The mixture A₄B₂ in a three-dimensional trap, with Gaussian forces

Four bosons A of mass 1 and two bosons B of mass 6 move in ℝ³, each with p²/2m + ½mx² (ħ = ω = 1). A pair at distance r has V = 0 for AA, V = exp(−r²) for AB and V = exp(−r²) for BB. E is the ground-state energy.

Bounds, including those on the pairs' levels, are rounded outwards (lower ones down, upper ones up). The gap and percentages come from the printed numbers.

The total mass is 4 + 12 = 16. Post's identity makes H − 3/2 a sum of pair terms ½wp² + ½kr² + V, with k = mm′/16 and w = (m + m′)²/(16mm′). Bazley's projection certifies their levels.
pair | number | k | w | √(wk) | first order | level ≥
AA | 6 | 1/16 | 1/4 | 0.1250 | 0.1875 + 0 | 0.1875
AB | 8 | 3/8 | 49/96 | 0.4375 | 0.6563 + 0.3136 | 0.9128
BB | 1 | 9/4 | 1/4 | 0.7500 | 1.1250 + 0.6495 | 1.7440
So E ≥ 1.5 + 6 × 0.1875 + 8 × 0.9128 + 1.7440 = 11.6714.

The internal kinetic energy of A₄ and B₂ can be reshared, since any normalized mix of pᵢ − P/N, pⱼ − P′/N′ and two species' relative momentum is conjugate to r, with P and P′ their total momenta. A share s from N bosons of total mass M gives like pairs w = 4s/M, and n unlike pairs √w = Σ√(s(N − 1)²/Mn) + √((M + M′)²/16MM′n). A gives 0.38 (was 1/4) to AA and 0.62 (was 3/4) to AB; B gives 0.22 (was 1/4) to AB and 0.78 (was 3/4) to BB (0.10 s to optimize).
pair | w, rounded down | √(wk) | first order | level ≥
AA | 0.38 × 1 ≥ 0.38000 | 0.1541 | 0.2312 + 0 | 0.2311
AB | [√(0.62 × 9/32) + √(0.22 × 1/96) + √(1/24)]² ≥ 0.44833 | 0.4100 | 0.6150 + 0.3302 | 0.8823
BB | 0.78 × 1/3 ≥ 0.26000 | 0.76485 | 1.1473 + 0.6447 | 1.7617
Now E ≥ 1.5 + 6 × 0.2311 + 8 × 0.8823 + 1.7617 = 11.7067.

From above take exp(−½Σar²), with a = 0.065 for AA, 0.26 for AB and 1.8 for BB. A pair has ⟨r²⟩ = (3/2)R and ⟨exp(−r²)⟩ = (1 + R)^(−3/2), where R is its resistance in a network of conductances a. Modes within A have stiffness 4 × 0.065 + 2 × 0.26 = 0.78 and within B have stiffness 4 × 0.26 + 2 × 1.8 = 4.64. Energies are rounded up.
pair | R | (3/4)a(1/m + 1/m′) | (3/4)kR | ⟨V⟩ | all such pairs
AA | 2/0.78 ≈ 2.564 | 0.0975 | 0.1202 | 0 | 1.3062
AB | (3/4)/0.78 + (1/2)/4.64 + 1/2.080 ≈ 1.550 | 0.2275 | 0.4360 | 0.2456 | 7.2728
BB | 2/4.64 ≈ 0.4310 | 0.4500 | 0.7274 | 0.5842 | 1.7616
With the centre of mass, E ≤ 11.8406.

So 11.7067 ≤ E ≤ 11.8406. The gap 0.1339 is 5.3% of the trial state's Σ|⟨V⟩| = 2.55, and resharing closed 21% of Post's. Gaussians of the unrounded widths overshoot the reshared levels by totals of 0.0015 for AA, 0.1298 for AB and 0.0023 for BB, leaving 0.0003 for the trial state's extra kinetic energy and rounding.

Changing only AB gives:
V for AB | A's share to AB | Post | reshared | upper
−exp(−r²) | 0.86 | 6.630 | 6.770 | 6.827
0.5 exp(−r²) | 0.68 | 10.754 | 10.767 | 10.799
2 exp(−r²) | 0.58 | 12.996 | 13.051 | 13.624